Bottom of the lowest band, from local energies, in a body-centred orthorhombic lattice with space group Iba2

A particle in the infinite continuum has H = −∇² + V, where

V = 0.3 C₁ − 0.3 C₂ − 0.2 C₃
C₁ = sin 2z
C₂ = cos x cos y
C₃ = sin 2x sin y cos z

The coordinates are the phases bᵢ·r of the conventional cell's reciprocal basis, so ∇² = ∂x² + 1.5∂y² + 0.5∂z², with energies in units of ħ²b₁²/2m. Reciprocal vectors G = (h, j, l) have integer entries with h + j + l even, and |G|² = h² + 1.5j² + 0.5l². Bound the least energy E₀, which is measured from V's mean.

Bounds and percentage ranges are rounded outwards (lower limits down, upper ones up). Percentages come from the printed numbers.

Term by term V ≥ −(0.3×1 + 0.3×1 + 0.2×1) = −0.8, and subdividing the cell proves V ≥ v = −0.601. To improve on E₀ ≥ −0.601, write H = (∇ + ∇S)†·(∇ + ∇S) + ε, with S real and periodic. Here ε = V + ∇²S − |∇S|² is the local energy of exp(−S). The first term is nonnegative and annihilates exp(−S), so min ε ≤ E₀ ≤ max ε (Barta).

Build S from C₁, C₂ and C₃. Each symmetrized wave C below has −∇²C = tC, so its coefficient in ∇Cᵢ·∇Cⱼ is that in CᵢCⱼ times (tᵢ + tⱼ − t)/2.

wave | t | size at most
C₁ | 2 | 1
C₂ | 2.5 | 1
C₃ | 6 | 1
C₄ = cos 2z | 2 | 1
C₅ = cos 2x | 4 | 1
C₆ = cos x cos y sin 2z | 4.5 | 1
C₇ = sin 2x sin y sin z | 6 | 1
C₈ = cos 2y | 6 | 1
C₉ = sin x sin 2y cos z | 7.5 | 1
C₁₀ = cos 2y cos 2z | 8 | 1
C₁₁ = cos 4z | 8 | 1
C₁₂ = cos 2x cos 2y | 10 | 1
C₁₃ = sin 2x sin y sin 3z | 10 | 1
C₁₄ = sin 3x sin 2y cos z | 15.5 | 1
C₁₅ = cos 4x | 16 | 1
C₁₆ = cos 4x cos 2z | 18 | 1
C₁₇ = cos 4x cos 2y | 22 | 1
C₁₈ = cos 4x cos 2y cos 2z | 24 | 1

C₁² = 1/2 − (1/2) C₁₁, so |∇C₁|² = 1 + C₁₁
C₁C₂ = C₆, so ∇C₁·∇C₂ = 0
C₁C₃ = (1/2) C₇ + (1/2) C₁₃, so ∇C₁·∇C₃ = (1/2) C₇ − (1/2) C₁₃
C₂² = 1/4 + (1/4) C₅ + (1/4) C₈ + (1/4) C₁₂, so |∇C₂|² = 5/8 + (1/8) C₅ − (1/8) C₈ − (5/8) C₁₂
C₂C₃ = (1/4) C₉ + (1/4) C₁₄, so ∇C₂·∇C₃ = (1/8) C₉ − (7/8) C₁₄
C₃² = 1/8 + (1/8) C₄ − (1/8) C₈ − (1/8) C₁₀ − (1/8) C₁₅ − (1/8) C₁₆ + (1/8) C₁₇ + (1/8) C₁₈, so |∇C₃|² = 3/4 + (5/8) C₄ − (3/8) C₈ − (1/4) C₁₀ + (1/4) C₁₅ + (3/8) C₁₆ − (5/8) C₁₇ − (3/4) C₁₈

For S = s₁C₁ + s₂C₂ + s₃C₃, ε has mean −s₁² − 0.625 s₂² − 0.75 s₃², and its terms include C₁ times 0.3 − 2 s₁, C₂ times −0.3 − 2.5 s₂ and C₃ times −0.2 − 6 s₃.

The coefficients 0.15, −0.12 and −1/30 would make ∇²S cancel V. Tuned for a term-by-term estimate, S = 0.15 C₁ − 0.12 C₂ − 0.033 C₃ gives
ε = −0.03231675 − 0.002 C₃ − 0.000680625 C₄ − 0.0018 C₅ + 0.00495 C₇ + 0.002208375 C₈ − 0.00099 C₉ + 0.00027225 C₁₀ − 0.0225 C₁₁ + 0.009 C₁₂ − 0.00495 C₁₃ + 0.00693 C₁₄ − 0.00027225 C₁₅ − 0.000408375 C₁₆ + 0.000680625 C₁₇ + 0.00081675 C₁₈.
The waves add up to at most 0.05846 in size, so E₀ ≥ −0.0908.

Tuned for the true minimum, S = 0.14 C₁ − 0.12 C₂ − 0.033 C₃ gives
ε = −0.02941675 + 0.02 C₁ − 0.002 C₃ − 0.000680625 C₄ − 0.0018 C₅ + 0.00462 C₇ + 0.002208375 C₈ − 0.00099 C₉ + 0.00027225 C₁₀ − 0.0196 C₁₁ + 0.009 C₁₂ − 0.00462 C₁₃ + 0.00693 C₁₄ − 0.00027225 C₁₅ − 0.000408375 C₁₆ + 0.000680625 C₁₇ + 0.00081675 C₁₈.
At (0, π/2, 0), ε ≈ −0.0652, and subdivision proves −0.0677 ≤ ε ≤ 0.021 everywhere.

Since min ε is concave in S, it can be maximized numerically, and then proved by subdivision. The listed waves join S in order of their terms' sizes in the last ε above. The shortfall is measured from the upper end of −0.032101 ≤ E₀ ≤ −0.032100, which Ritz's method and a Schur complement give in 449 fully symmetric functions (the ground state is positive, so it has that symmetry).

waves in S | rounded coefficients of C₁, C₂, C₃ | E₀ ≥ | relative shortfall | time
C₁, C₂ and C₃ | 0.14, −0.12, −0.033 | −0.0672 | 109% | 0.1 s
+ C₁₁, C₁₂ | 0.15, −0.12, −0.033 | −0.0424 | 32% | 0.1 s
+ C₇, C₁₃, C₁₄ | 0.15, −0.12, −0.033 | −0.0381 | 19% | 0.3 s
+ C₄, C₅, C₈, C₉, C₁₈ | 0.15, −0.12, −0.033 | −0.0350 | 9.0% | 0.3 s
+ C₆, C₁₀, C₁₅, C₁₆, C₁₇ | 0.15, −0.12, −0.033 | −0.0341 | 6.2% | 1.0 s
+ 18 more from the previous row's ε | 0.15, −0.12, −0.033 | −0.03238 | 0.87% | 1.3 s

The dual of the first row minimizes the energy over densities subject only to the uncertainty relation ⟨−∇²⟩ ≥ ⟨C₁⟩²/⟨1 + C₁₁⟩ and those for other mixtures of C₁, C₂ and C₃. These means are uncertified:

mean of | relaxed density | ground state
C₁ | −0.26 | −0.15
C₂ | 0.14 | 0.06
C₃ | 0.041 | 0.008
−∇² | 0.061 | 0.032

Second-order perturbation theory gives −0.3²×(1/2)/2 − 0.3²×(1/4)/2.5 − 0.2²×(1/8)/6 ≈ −0.032333, which is provably too low, by 0.72% to 0.73% of |E₀|.